Anisotropic two-photon Rabi model: lowest level of a sector

A doublet (σz = ±1, σ₊ = σ₋† = |↑⟩⟨↓|) couples to an untruncated oscillator a. In units of a's quantum,
H = a†a + 2.5σz + 0.4(a²σ₊ + a†²σ₋) + 0.25(a†²σ₊ + a²σ₋).
Enclose the lowest energy E among the states that H connects to |0,↑⟩ (no quanta).

Bounds are rounded outwards (lower ones down, upper ones up). Gaps, misses and percentage errors come from the printed numbers.

a²σ₋ annihilates |0,↑⟩, and a†²σ₋ and a†²σ₊ alternately generate |0,↑⟩, |2,↓⟩, |4,↑⟩, |6,↓⟩, |8,↑⟩, …. In this chain d(n) = ⟨n|H|n⟩ and β(n) = ⟨n−1|H|n⟩², counting sites from 0.
|4j,↑⟩: d(2j) = 4j + 2.5, β(2j) = 0.0625(4j)(4j−1).
|4j+2,↓⟩: d(2j+1) = (4j+2) − 2.5 = 4j − 0.5, β(2j+1) = 0.16(4j+2)(4j+1).
Thus d = 2.5, −0.5, 6.5, 3.5, 10.5, 7.5, 14.5, 11.5, … and β = 0, 0.32, 0.75, 4.8, 3.5, 14.4, 8.25, 29.12, ….

For any weight q > 0, a link can lower the energy by at most qψ(n)² + (β/q)ψ(n−1)², by a completed square. So H ≥ diag R, with R(n) = d(n) − q(n) − β(n+1)/q(n+1) and q(0) = 0. The weights q(2j) = 0.5(4j) and q(2j+1) = 0.32(4j+2) give
R(2j) = 4j + 2.5 − 0.5(4j) − 0.5(4j+1) = 2,
R(2j+1) = 4j − 0.5 − 0.32(4j+2) − 0.125(4j+3) = 2.22j − 1.515.
So R = 2, −1.515, 2, 0.705, 2, … and E ≥ R(1) = −1.515.

Now keep sites 0 to 5 exact. For the tail, q(2j) = 0.5(4j) and q(2j+1) = 0.5(4j+2) give
R(2j) = 4j + 2.5 − 0.5(4j) − 0.32(4j+1) = 0.72j + 2.18,
R(2j+1) = 4j − 0.5 − 0.5(4j+2) − 0.125(4j+3) = 1.5j − 1.875.
Beyond site 5, R(n) ≥ R(7) = 2.625 ≥ x = −0.7249, so there the pivots of H − x, eliminated inwards by p(n) = d(n) − x − β(n+1)/p(n+1), are at least q(n). From q(6) = 6, rounding down:
p(5): 8.2249 − 8.25/6 → 6.8499
p(4): 11.2249 − 14.4/6.8499 → 9.1226
p(3): 4.2249 − 3.5/9.1226 → 3.8412
p(2): 7.2249 − 4.8/3.8412 → 5.9752
p(1): 0.2249 − 0.75/5.9752 → 0.0993
p(0): 3.2249 − 0.32/0.0993 → 0.0023
All are positive, so E ≥ −0.7249. The state ψ = (35, −200, 29, −16, 3, −1) has Σψ² = 42332 and Σdψ² = 3062.5 − 20000 + 5466.5 + 896 + 94.5 + 7.5 = −10473, and the links subtract 2(7000√0.32 + 5800√0.75 + 464√4.8 + 48√3.5 + 3√14.4) ≥ 20201, so ⟨H⟩ ≤ (−10473 − 20201)/42332 ≤ −0.7246.

The coupling lowers the level by S = d(1) − E ≈ 0.225. Each row is a separate certificate, whose pivots keep more digits than the worked ones.
last site kept | lower (pivots) | upper (chain cut there) | gap/S | time
1 | −0.97 | −0.60 | 1.6 | 3 ms
2 | −0.733 | −0.703 | 0.13 | 4 ms
4 | −0.72499 | −0.72429 | 0.0031 | 3 ms
5 | −0.724754 | −0.724661 | 4.1e-4 | 3 ms
7 | −0.7247009 | −0.7246993 | 7.1e-6 | 3 ms
9 | −0.724700047 | −0.724700022 | 1.1e-7 | 4 ms

The bound −1.515 misses by 351% of S, of which 24% is ⟨R⟩ − R(1) and 76% the dropped squares. Uncertified, ⟨a†a⟩ ≈ 2.01 and ⟨σz⟩ ≈ −0.902.

Second-order perturbation theory about site 1 gives −0.5 − 0.32/3 − 0.75/7 ≈ −0.714, which is too high by 4.8% of S. Without the even links (rotating-wave approximation) the lowest level is in the pair |0,↑⟩, |2,↓⟩, at 1 − √(1.5² + 0.32) ≈ −0.6031, which is too high by 54% of S.

With the couplings scaled by λ, new round weights, and the miss and S taken from each row's upper bound:
λ | bound from the least R | E | its miss/S
0.25 | −0.5828 | [−0.5134, −0.5133] | 523%
0.5 | −0.7538 | [−0.5540, −0.5539] | 371%
1.5 | −2.825 | [−1.086, −1.085] | 297%